At which order in the interaction does each density-matrix bound fail? Diboron dioxide (OBBO) with B1–O1 at 2 Å, (6e, 6o)

The model geometry is linear, with these bond lengths in Å: B1–O1, B2–O2 1.20; B1–B2 1.65. From there B1–O1 is set to 2 Å, the pieces moving rigidly. H is the Coulomb Hamiltonian of 6 electrons in the 6 active orbitals of a ¹A₁ CASSCF/cc-pVDZ solution, with 10 inner orbitals (8 a₁, 1 b₁, 1 b₂) kept full. The orbitals listed are the canonical Hartree–Fock orbitals of this H. This finite model is defined by its integrals in double precision, and its lower bounds say nothing about the continuum.

Orbitals (C2v labels; main atomic weights):
1 (a₁): σ(B1–O1); O1 2p 35%, B1 2p 34%, B1 2s 29%
2 (b₁), 3 (b₂): O1 2pπ
4 (b₁), 5 (b₂): mixed π; B1 2p 82%, O1 2p 8%
6 (a₁): σ*(B1–O1); O1 2p 63%, B1 2s 17%

The determinant Φ with occupations |222000⟩ lies at −198.8609 hartree. E is H's lowest singlet eigenvalue, in millihartree (mEh) from there, and −E will be called the correlation energy. Now let F be Φ's Fock operator and H(λ) = F + λ(H − F), with integrals again in double precision. E(λ) is its lowest singlet eigenvalue minus ⟨Φ|H(λ)|Φ⟩. How do the lower bounds on E(λ)/λ² depend on λ?

Energy bounds are rounded outwards (lower ones down, upper ones up). The gaps and percentages that follow come from the printed numbers.

⟨H⟩ is linear in the one- and two-electron density matrices (the moments), so its minimum under conditions that every state obeys is a lower bound, here certified in interval arithmetic. The minimizing moments are called the optimum. With annihilators a, occupations n = a†a and their total N, ⟨B†B⟩ ≥ 0 for any linear combination B of monomials aa (D), a†a† (Q) or a†a (G). For aaa (T1) or a†aa (T2), the three-electron terms cancel in ⟨B†B + BB†⟩ ≥ 0. The moments are spin-invariant, and obey the sum rules ⟨X(N − 6)⟩ = ⟨XS_z⟩ = 0 for X = 1 or a†a.

The orbital energies are −447, −423, −423, 72, 72, 246 mEh. As λ → 0, E/λ² tends to the MP2 energy. In it, moving electrons i,j → a,b gives −c(x² + y² − xy)/Δ, with the repulsion integrals x = (i,a|j,b) and y = (i,b|j,a), the rise Δ in orbital energies, and c = 1, 2 or 4 orderings of the indices. The largest terms are:
1,3 → 5,6: (1,5|3,6) = −11 and (1,6|3,5) = −98, so −4×(11² + 98² − 11×98)/1188 = −29.1
1,2 → 4,6: (1,4|2,6) = −11 and (1,6|2,4) = −98, so −4×(11² + 98² − 11×98)/1188 = −29.1
2,3 → 4,5: (2,4|3,5) = 78 and (2,5|3,4) = 7, so −4×(78² + 7² − 78×7)/990 = −22.6
1,1 → 6,6: (1,6|1,6) = 157, so −157²/1386 = −17.8
3,3 → 5,5: (3,5|3,5) = 92, so −92²/990 = −8.5
2,2 → 4,4: (2,4|2,4) = 92, so −92²/990 = −8.5
1,1 → 4,4: (1,4|1,4) = 36, so −36²/1038 = −1.2
From unrounded integrals, all terms add up to −119.94 (uncertified).

Bounds on E/λ², from above by the numerically exact full-CI state Ψ, with each gap as a share of that correlation energy. Pauli caps each spin orbital at one electron, and – was not solved. At λ = 2 and −1, the lowest state is no longer one that resembles Φ.
λ | weight of Φ | upper | D+Pauli | DQ | DG | DQG | DQG+T1 | DQG+T1+T2
1/32 | 0.99990 | −119.467 | −12682 (10515%) | −588 (392%) | −125.81 (5.3%) | −121.88 (2.0%) | −119.925 (0.38%) | –
1/16 | 0.99959 | −119.157 | −7078 (5840%) | −595 (399%) | −125.48 (5.3%) | −121.60 (2.1%) | −119.647 (0.41%) | –
1/8 | 0.9984 | −118.9925 | −4261 (3481%) | −617 (419%) | −125.38 (5.4%) | −121.65 (2.2%) | −119.605 (0.51%) | −119.0100 (0.015%)
1/4 | 0.9930 | −120.3468 | −2848 (2266%) | −711 (491%) | −127.40 (5.9%) | −124.08 (3.1%) | −121.442 (0.91%) | −120.4631 (0.097%)
1/2 | 0.9617 | −130.117 | −2133 (1539%) | −1149 (783%) | −140.69 (8.1%) | −136.99 (5.3%) | −133.40 (2.5%) | −130.866 (0.58%)
1 | 0.608 | −190.94 | −1602 (739%) | −1462 (666%) | −213.3 (12%) | −207.35 (8.6%) | −204.71 (7.2%) | −195.79 (2.5%)
2 | 0.005 | −349.53 | −1248 (257%) | −1145 (228%) | −365.67 (4.6%) | −357.32 (2.2%) | −353.48 (1.1%) | −352.53 (0.86%)
−1/2 | 0.6791 | −281.51 | −2845 (911%) | −880 (213%) | −329.7 (17%) | −326.9 (16%) | −323.8 (15%) | −288.85 (2.6%)
−1 | 0.007 | −1390.6297 | −2125 (53%) | −1440.8 (3.6%) | −1391.626 (0.072%) | −1391.588 (0.069%) | −1390.923 (0.021%) | −1390.7725 (0.010%)
seconds at λ = 1 | – | – | 0.02 | 0.03 | 0.04 | 0.07 | 0.1 | 0.4

If a gap in E goes as λᵖ, then doubling λ multiplies the gap in E/λ² by 2ᵖ⁻².
conditions | λ | p
D+Pauli | 1/32 to 1/16 | 2 + log₂(6958.843/12562.533) = 1.1
DQ | 1/32 to 1/16 | 2 + log₂(475.843/468.533) = 2.0
DG | 1/32 to 1/16 | 2 + log₂(6.323/6.343) = 2.0
DQG | 1/32 to 1/16 | 2 + log₂(2.443/2.413) = 2.0
DQG+T1 | 1/32 to 1/16 | 2 + log₂(0.490/0.458) = 2.1
DQG+T1+T2 | 1/8 to 1/4 | 2 + log₂(0.1163/0.0175) = 4.7
To judge by these couplings: D+Pauli fails already at first order; DQ, DG, DQG and DQG+T1 get the second-order (MP2) term wrong; DQG+T1+T2 has an error that falls much faster than λ².

An eigenvalue is the least value of a condition's mean square over B with coefficients of norm 1. These are uncertified, like the moments below (– if above −10⁻⁵).
λ | 1/8 | 1/4 | 1/2 | 1 | 2 | −1/2 | −1
G at the DQ optimum | −0.067 | −0.29 | −1.2 | −1.9 | −2.0 | −0.82 | −0.43
T1 at the DQG optimum | −0.00009 | −0.00055 | −0.0029 | −0.011 | −0.044 | −0.0011 | −0.00080
T2 at the DQG optimum | −0.00013 | −0.00067 | −0.0038 | −0.016 | −0.12 | −0.027 | −0.0013

At λ = 1/4, the DQ optimum violates G, for example on orbitals 1 [σ(B1–O1)], 2, 3 [O1 2pπ], 4, 5 [mixed π] and 6 [σ*(B1–O1)]. Take B₁ = a†₅↓a₃↓, B₂ = a†₄↓a₂↓ and B₃ = a†₁↑a₆↑.
rounded mean of | Ψ | DQ
B₁†B₁ = n₃↓(1−n₅↓) = n₃↓ − n₃↓n₅↓ | 0.998 | 0.981
B₂†B₂ = n₂↓(1−n₄↓) = n₂↓ − n₂↓n₄↓ | 0.998 | 0.981
B₃†B₃ = (1−n₁↑)n₆↑ = n₆↑ − n₁↑n₆↑ | 0.003 | 0.017
B₁†B₂ = a†₃↓a₅↓a†₄↓a₂↓ = −a†₃↓a†₄↓a₅↓a₂↓ | 0.002 | 0.004
B₁†B₃ = a†₃↓a₅↓a†₁↑a₆↑ = −a†₁↑a†₃↓a₆↑a₅↓ | 0.022 | 0.131
B₂†B₃ = a†₂↓a₄↓a†₁↑a₆↑ = −a†₁↑a†₂↓a₆↑a₄↓ | 0.022 | 0.131
For B = B₁ + B₂ − 6B₃, the last column gives ⟨B†B⟩ = 0.981 + 0.981 + 36×0.017 + 2×0.004 − 12×0.131 − 12×0.131 = −0.562, against 1.580 in Ψ.

At λ = 1/4, the DQG optimum violates T1, for example on orbitals 1 [σ(B1–O1)], 2 [O1 2pπ], 4 [mixed π] and 6 [σ*(B1–O1)]. Take B₁ = a₆↑a₄↑a₂↓ and B₂ = a₆↓a₆↑a₁↑ (braces are anticommutators).
rounded mean of | Ψ | DQG
{B₁†, B₁} = n₂↓n₄↑n₆↑ + (1−n₂↓)(1−n₄↑)(1−n₆↑) = 1 − n₂↓ − n₄↑ − n₆↑ + n₂↓n₄↑ + n₂↓n₆↑ + n₄↑n₆↑ | 0.00137 | 0.00147
{B₂†, B₂} = n₁↑n₆↑n₆↓ + (1−n₁↑)(1−n₆↑)(1−n₆↓) | 0.00029 | 0.00001
{B₁†, B₂} = −[n₆↑ + (1−n₆↑)]a†₂↓a†₄↑a₆↓a₁↑ = −a†₂↓a†₄↑a₆↓a₁↑ | 0.00031 | 0.00062
In the last column the cross term's size exceeds the Cauchy–Schwarz limit √(0.00147×0.00001) = 0.00012. For B = B₁ − 2B₂, ⟨B†B + BB†⟩ = 0.00147 + 4×0.00001 − 4×0.00062 = −0.00097, against 0.00129 in Ψ.

At λ = 1/4, the DQG optimum violates T2, for example on orbitals 1 [σ(B1–O1)], 2 [O1 2pπ], 4 [mixed π] and 6 [σ*(B1–O1)]. Take B₁ = a†₂↓a₂↑a₁↑ and B₂ = a†₆↓a₄↑a₂↑.
rounded mean of | Ψ | DQG
{B₁†, B₁} = n₁↑n₂↑(1−n₂↓) + (1−n₁↑)(1−n₂↑)n₂↓ = n₂↓ + n₁↑n₂↑ − n₁↑n₂↓ − n₂↑n₂↓ | 0.00137 | 0.00144
{B₂†, B₂} = n₂↑n₄↑(1−n₆↓) + (1−n₂↑)(1−n₄↑)n₆↓ | 0.00015 | 0.00003
{B₁†, B₂} = −[n₂↑ + (1−n₂↑)]a†₁↑a†₆↓a₄↑a₂↓ = −a†₁↑a†₆↓a₄↑a₂↓ | 0.00031 | 0.00062
In the last column the cross term's size exceeds the Cauchy–Schwarz limit √(0.00144×0.00003) = 0.00021. For B = B₁ − 2B₂, ⟨B†B + BB†⟩ = 0.00144 + 4×0.00003 − 4×0.00062 = −0.00092, against 0.00073 in Ψ.

At λ = 2, the DQ optimum violates G, for example on orbitals 2, 3 [O1 2pπ] and 4, 5 [mixed π]. Take B₁ = a†₂↑a₄↑ and B₂ = a†₃↓a₅↓.
rounded mean of | Ψ | DQ
B₁†B₁ = (1−n₂↑)n₄↑ = n₄↑ − n₂↑n₄↑ | 0.376 | −0.169
B₂†B₂ = (1−n₃↓)n₅↓ = n₅↓ − n₃↓n₅↓ | 0.376 | −0.169
B₁†B₂ = a†₄↑a₂↑a†₃↓a₅↓ = −a†₃↓a†₄↑a₅↓a₂↑ | −0.091 | −0.500
The last column's −0.169 for B₁ is already impossible, and the cross term makes it worse. For B = B₁ + B₂, ⟨B†B⟩ = −0.169 − 0.169 − 2×0.500 = −1.338, against 0.570 in Ψ.

At λ = −1, the DG optimum violates Q, for example on orbitals 1 [σ(B1–O1)], 3 [O1 2pπ], 5 [mixed π] and 6 [σ*(B1–O1)]. Take B₁ = a†₆↑a†₆↓, B₂ = a†₃↑a†₃↓, B₃ = a†₃↑a†₅↓ and B₄ = a†₁↑a†₁↓.
rounded mean of | Ψ | DG
B₁†B₁ = (1−n₆↑)(1−n₆↓) = 1 − n₆↑ − n₆↓ + n₆↑n₆↓ | 0.73709 | 0.73952
B₂†B₂ = (1−n₃↑)(1−n₃↓) = 1 − n₃↑ − n₃↓ + n₃↑n₃↓ | 0.53824 | 0.54043
B₃†B₃ = (1−n₃↑)(1−n₅↓) = 1 − n₃↑ − n₅↓ + n₃↑n₅↓ | 0.19190 | 0.18839
B₄†B₄ = (1−n₁↑)(1−n₁↓) = 1 − n₁↑ − n₁↓ + n₁↑n₁↓ | 0.02162 | 0.02355
B₁†B₂ = a₆↓a₆↑a†₃↑a†₃↓ = a†₃↑a†₃↓a₆↓a₆↑ | 0.00052 | 0.00335
B₁†B₃ = a₆↓a₆↑a†₃↑a†₅↓ = a†₃↑a†₅↓a₆↓a₆↑ | 0.00038 | 0.00245
B₁†B₄ = a₆↓a₆↑a†₁↑a†₁↓ = a†₁↑a†₁↓a₆↓a₆↑ | 0.12602 | 0.13123
B₂†B₃ = −(1 − n₃↑)a†₅↓a₃↓ | −0.32124 | −0.31895
B₂†B₄ = a₃↓a₃↑a†₁↑a†₁↓ = a†₁↑a†₁↓a₃↓a₃↑ | 0.00117 | 0.00815
B₃†B₄ = a₅↓a₃↑a†₁↑a†₁↓ = a†₁↑a†₁↓a₅↓a₃↑ | −0.00059 | −0.00428
For B = 4B₁ − 12B₂ − 21B₃ − 21B₄, the last column gives ⟨B†B⟩ = 16×0.73952 + 144×0.54043 + 441×0.18839 + 441×0.02355 − 96×0.00335 − 168×0.00245 − 168×0.13123 − 504×0.31895 + 504×0.00815 − 882×0.00428 = −0.07822, against 0.34154 in Ψ.

The DQ gap is 57 times the DG gap with repulsion (λ = 1), and 50 times it with attraction (λ = −1).